Positive kernels for the spin-1 chain with Heisenberg couplings 2/(r(r + 1))

Each site n ∈ ℤ has a spin Sₙ of length 1 (ħ = 1), and

H = Σₙ Σᵣ J(r) Sₙ·Sₙ₊ᵣ,

with J(r) = 2/(r(r + 1)) for every r ≥ 1. Bound the ground-state energy per site, e, with no cut-off on the range.

Bounds are rounded outwards (lower ones down, upper ones up), and each term of a lower bound, such as the self-energy, is rounded down. Gaps and percentages come from the printed numbers.

For a block of ℓ adjacent spins with total spin T, let Q(ℓ) = T² ≥ 0. Summed over positions, it holds each pair at distance r < ℓ with weight 2(ℓ − r), and each Sₙ² with weight ℓ. Since J = 1, 1/3, 1/6, 1/10, 1/15, 1/21, … is convex, the numbers a(ℓ) = [J(ℓ − 1) − 2J(ℓ) + J(ℓ + 1)]/2 are positive: a(4) = 1/60, a(5) = 1/140, a(6) = 1/280, a(7) = 1/504, …. Per site, the sum of a(ℓ)Q(ℓ) over ℓ ≥ 4 is ½G(0) Sₙ² + Σᵣ G(r) Sₙ·Sₙ₊ᵣ, where G equals J for r ≥ 3 and continues inwards along a straight line, G(2) = 7/30, G(1) = 3/10 and G(0) = 11/30. G is called a positive kernel because this operator is nonnegative.

Taking that operator out of H leaves J − G = 7/10 at r = 1 and 1/10 at r = 2, and the self-energy −(11/60) Sₙ² = −11/30. Apart from that constant, this is the sum of the translates of

K = (7/20) (S₁·S₂ + S₂·S₃) + (1/10) S₁·S₃,

and so at least K's lowest level per site. The sectors of K begin at −0.8 for total spin 0 (1 multiplet), −0.95 for 1 (3), −0.25 for 2 (2) and 0.8 for 3 (1). So e ≥ −0.95 − 0.3667 = −1.3167.

A matrix-product state of bond dimension 24, with blocks of over 49 spins bounded piecewise by Cauchy–Schwarz, gives e ≤ −1.2256. It has ⟨Q(4)⟩ = 1.43, ⟨Q(5)⟩ = 1.64, ⟨Q(6)⟩ = 1.51, ⟨Q(7)⟩ = 1.60 and ⟨Q(12)⟩ = 1.56. Its Σ a(ℓ)⟨Q(ℓ)⟩ over 4 ≤ ℓ ≤ 49 is 0.050, which is 55% of the gap from −1.2256 down to −1.3167.

Using only blocks with ℓ ≥ 6 gives G(0), …, G(4) ≈ 0.161905, 0.1429, 0.1238, 0.1048, 0.0857, so J − G ≈ 0.8571, 0.2095, 0.0619, 0.0143. Sharing each remaining term unevenly among its copies on five spins gives

K = 0.15 S₁·S₂ + 0.27855 S₂·S₃ + 0.27855 S₃·S₄ + 0.15 S₄·S₅ + 0.05 S₁·S₃ + 0.1095 S₂·S₄ + 0.05 S₃·S₅ + 0.03095 S₁·S₄ + 0.03095 S₂·S₅ + 0.0143 S₁·S₅.

The lowest sectors of K begin at −1.060 for total spin 0, −1.0942 for 1, −0.849 for 2 and −0.508 for 3. So e ≥ −1.0942 − 0.1620 (self-energy) − 0.0002 (rounding of the couplings) = −1.2564.

Below, couplings that fit in a cluster are bounded by minimizing over density matrices with equal left and right marginals. The longer ones are each set to their least value, −2 J(r), or absorbed in a kernel that equals J at those distances. It is the straight line, or an optimized one that may hold any squares of weighted sums of 25 adjacent spins. A gap is the distance to −1.2256 as a fraction of |e| ≈ 1.2256.

spins | ΣJ beyond the cluster | bond by bond | gap | straight line | gap | optimized | gap | its time
3 | 0.67 | −2.667 | 118% | −1.3167 | 7.4% | −1.291 | 5.3% | 0.07 s
4 | 0.50 | −2.417 | 97% | −1.3167 | 7.4% | −1.291 | 5.3% | 0.1 s
5 | 0.40 | −2.084 | 70% | −1.256 | 2.5% | −1.247 | 1.7% | 0.1 s
6 | 0.33 | −1.970 | 61% | −1.256 | 2.5% | −1.247 | 1.7% | 0.3 s
7 | 0.29 | −1.833 | 50% | −1.238 | 1.0% | −1.2335 | 0.64% | 3 s

Altogether −1.2335 ≤ e ≤ −1.2256. The lower bound comes from the table's optimized entry for seven spins, by a separate certificate that is not printed. On seven spins the optimized kernel leaves a gap of 0.0079, 77 times smaller than the 0.6074 from bounding far bonds one by one. The kernels there, and the uncertified means of Sₙ·Sₙ₊ᵣ, are:

r | J | straight-line G | optimized G | mean with the optimized G | in the trial state
0 | – | 0.091 | 0.090 | – | –
1 | 1.0 | 0.083 | 0.088 | −1.409 | −1.393
2 | 0.33 | 0.075 | 0.082 | 0.724 | 0.654
3 | 0.17 | 0.067 | 0.074 | −0.556 | −0.413
4 | 0.10 | 0.060 | 0.064 | 0.484 | 0.257
5 | 0.067 | 0.052 | 0.055 | −0.556 | −0.173
6 | 0.048 | 0.044 | 0.045 | 0.724 | 0.115